Spectral gap of a quantum graph with nine vertices and 17 wires

The wires are AD, BE, CI, EG, FG, FI of length 1; AE, CD, FH of length 2; AB, AC, BG, CF, DG, DH, EH, HI of length 4. The Hamiltonian is −d²/dx², with ψ continuous and outgoing slopes that add up to zero at each vertex, so λ₁ = 0. Bound the gap λ₂. How far does it rise when two vertices are merged?

Bounds are rounded outwards (lower ones down, upper ones up). Percentages and ratios come from the printed bounds.

No single cut disconnects the graph, so rearrangement compares it with a ring of the same length 44: λ₂ ≥ π²/484 ≥ 0.0203.

From above, take ψ linear on each wire, with A = 5, B = 12, C = −6, D = 0, E = 7, F = −5, G = 4, H = −8, I = −8.

wire | ℓ | ∫ψ′² | ∫ψ | ∫ψ²
AB | 4 | 49/4 | 34 | 916/3
AC | 4 | 121/4 | −2 | 124/3
AD | 1 | 25 | 5/2 | 25/3
AE | 2 | 2 | 12 | 218/3
BE | 1 | 25 | 19/2 | 277/3
BG | 4 | 16 | 32 | 832/3
CD | 2 | 18 | −6 | 24
CF | 4 | 1/4 | −22 | 364/3
CI | 1 | 4 | −7 | 148/3
DG | 4 | 4 | 8 | 64/3
DH | 4 | 16 | −16 | 256/3
EG | 1 | 9 | 11/2 | 31
EH | 4 | 225/4 | −2 | 76
FG | 1 | 81 | −1/2 | 7
FH | 2 | 9/2 | −13 | 86
FI | 1 | 9 | −13/2 | 43
HI | 4 | 0 | −32 | 256
all | 44 | 625/2 | −7/2 | 4793/3

With its mean removed, λ₂ ≤ (625/2)/(4793/3 − (−7/2)²/44) = 165000/843421 ≤ 0.1957.

On all such functions, ∫ψ′² − 0.18∫ψ² has the diagonal (1.34, 0.96, 1.34, 1.34, 2.27, 2.27, 1.9, 0.41, 1.89) and the off-diagonals −1.03 for ℓ = 1, −0.56 for ℓ = 2 and −0.37 for ℓ = 4. Of its pivots 1.34, 0.858, 1.23, −0.175, 6.44, 2.22, 2.77, 0.489, 0.355, one is negative, so these functions' gap exceeds 0.18. The rest of a general ψ vanishes at the vertices, adds its energy without a cross term, and costs at least π²/16. By Cauchy–Schwarz, 1/λ₂ ≤ 1/0.18 + 16/π², so λ₂ ≥ 0.1393. Dividing the wires into equal elements, the same two arguments give:

length | nodes | lower | upper | width/upper | time
1 | 36 | 0.1625 | 0.1653 | 1.7% | 2 ms
1/2 | 80 | 0.16287 | 0.16356 | 0.42% | 8 ms
1/4 | 168 | 0.16296 | 0.16314 | 0.11% | 30 ms
1/8 | 344 | 0.162989 | 0.163032 | 0.026% | 0.1 s

On a wire of length ℓ, a solution of energy k² is fixed by its end values, which allows an exact count. The number of levels below k² is Σ⌊kℓ/π⌋ plus the number of negative Gaussian pivots of the vertex matrix with diagonal Σ cot kℓ and off-diagonals −1/sin kℓ.

Here every kℓ is below π, so only the pivots count.

k | pivots, A to I | count
0.40372 | 3.21, 1.94, 2.85, −1.00, 9.45, 5.41, 6.00, 0.966, 0.00072 | 1
0.40373 | 3.21, 1.94, 2.85, −1.00, 9.45, 5.41, 6.00, 0.966, −8.9×10⁻⁵ | 2

The count alone gives 0.1629898 ≤ λ₂ ≤ 0.1629980, and its lower bound is 8.0 times the first one.

Merging is one constraint, so the new gap lies between λ₂ and λ₃. The same count gives λ₃ ≤ 0.2250, and is repeated for eight of the 36 pairs, starting where the trial ψ differs most.

merged | trial ψ at its vertices | new λ₂ ≥ | new λ₂ ≤ | change of midpoint
B with H | 12, −8 | 0.21843 | 0.21844 | +34%
E with I | 7, −8 | 0.20706 | 0.20707 | +27%
E with F | 7, −5 | 0.20911 | 0.20912 | +28%
C with G | −6, 4 | 0.17967 | 0.17968 | +10%
A with B | 5, 12 | 0.17150 | 0.17151 | +5.2%
D with F | 0, −5 | 0.16807 | 0.16808 | +3.1%
A with E | 5, 7 | 0.16381 | 0.16382 | +0.50%
H with I | −8, −8 | 0.16310 | 0.16311 | +0.07%

Among these, the largest rise is 34%, for B with H.